The best order of 6 unequal screened charges in a linear harmonic trap

6 classical particles move on the x axis: 5 of kind A (charge q = 1, trap energy 2x²) and 1 of kind B (charge q = 4, trap energy 1.5x²). A pair at distance r adds qq′ exp(−r)/r. Find the order in the ground state, and enclose its energy E₀.

Bounds, including the cost of other orders, are rounded outwards (lower ones down, upper ones up), and the closest rival's energy down and its slack up. Percentages come from the printed bounds.

Clusters first. Write each trap energy as kx²/2. The k total 23, so Lagrange's identity bounds the trap energy below by Σ_pairs kk′r²/46, and each pair can be minimized alone.
pair | number | energy | best r | minimum
AA | 10 | (8/23)r² + exp(−r)/r | 1.016 | 0.7154
AB | 5 | (6/23)r² + 4 exp(−r)/r | 1.593 | 1.1725
So E₀ ≥ 13.01. The sum of a triple's three such pair energies has the minimum (certified as below) AAA 2.579 (×10), AAB 3.447 (×10). Each pair lies in 4 triples, and dividing the total by 4 gives E₀ ≥ 15.06. The 15 clusters of 4, divided by 6, give 16.60. The 6 clusters of 5, divided by 4, give 17.85.

In a fixed order each pair energy is convex in x′ − x, so it lies above its tangent at trial positions, a constant force qq′ e⁻ʳ(1 + r)/r². The particles then decouple. With G the net force on one from the others, minimizing kx²/2 − Gx gives E ≥ E_trial − Σ (kx − G)²/(2k) for that whole order. Take AAAAAB at −1.2, −0.7, −0.2, 0.2, 0.7, 1.7. For each later particle, a row gives the distance, the pair energy and the force on that particle.
A₁ | 0.5, 1.213, 3.639 | 1, 0.368, 0.736 | 1.4, 0.176, 0.302 | 1.9, 0.079, 0.12 | 2.9, 0.076, 0.102
A₂ | 0.5, 1.213, 3.639 | 0.9, 0.452, 0.954 | 1.4, 0.176, 0.302 | 2.4, 0.151, 0.214
A₃ | 0.4, 1.676, 5.865 | 0.9, 0.452, 0.954 | 1.9, 0.315, 0.481
A₄ | 0.5, 1.213, 3.639 | 1.5, 0.595, 0.992
A₅ | 1, 1.472, 2.943
particle | G | kx | slack
A₁ | −4.899 | −4.8 | 0.00123
A₂ | −1.47 | −2.8 | 0.221
A₃ | −2.925 | −0.8 | 0.564
A₄ | 2.49 | 0.8 | 0.357
A₅ | 2.072 | 2.8 | 0.0662
B₆ | 4.732 | 5.1 | 0.0226
The rows' pair energies sum to 1.912 + 1.992 + 2.443 + 1.808 + 1.472, and the trap adds 9.335. The minimum for AAAAAB is therefore in [17.72, 18.97].

trial for AAAAAB | lower | upper | gap/E₀
equal spacing 0.6 from −1.4, matched to the equilibrium | −6 | 22 | 148%
equilibrium rounded to 0.1 | 17.7 | 19.0 | 6.9%
equilibrium rounded to 0.01 | 18.866 | 18.892 | 0.14%
equilibrium rounded to 0.001 | 18.88964 | 18.88976 | 0.00064%
Measured from the final upper bound, the cluster bounds leave 31%, 20%, 12% and 5.5%.

The closest rival, AAAABA, taken at −1.27, −0.77, −0.33, 0.1, 0.87, 1.61, has the unbalanced forces −0.087, 0.077, −0.016, 0.215, −0.22, 0.061, so it can't go below its energy less its slack, 23.201 − 0.017 = 23.184. Certifying all 3 orders (up to reflection) at their equilibria, in interval arithmetic, took under 0.01 s.
rank | order | spacings | E, at least
1 | AAAAAB | 0.51, 0.45, 0.44, 0.46, 0.99 | 18.88974
2 | AAAABA | 0.50, 0.44, 0.43, 0.76, 0.74 | 23.20
3 | AAABAA | 0.50, 0.44, 0.70, 0.69, 0.49 | 24.97
The first equilibrium's energy is at most 18.88975. So 18.88974 ≤ E₀ ≤ 18.88975, and the ground state is AAAAAB. Any inequivalent order costs at least 4.3 more, about 23% of E₀.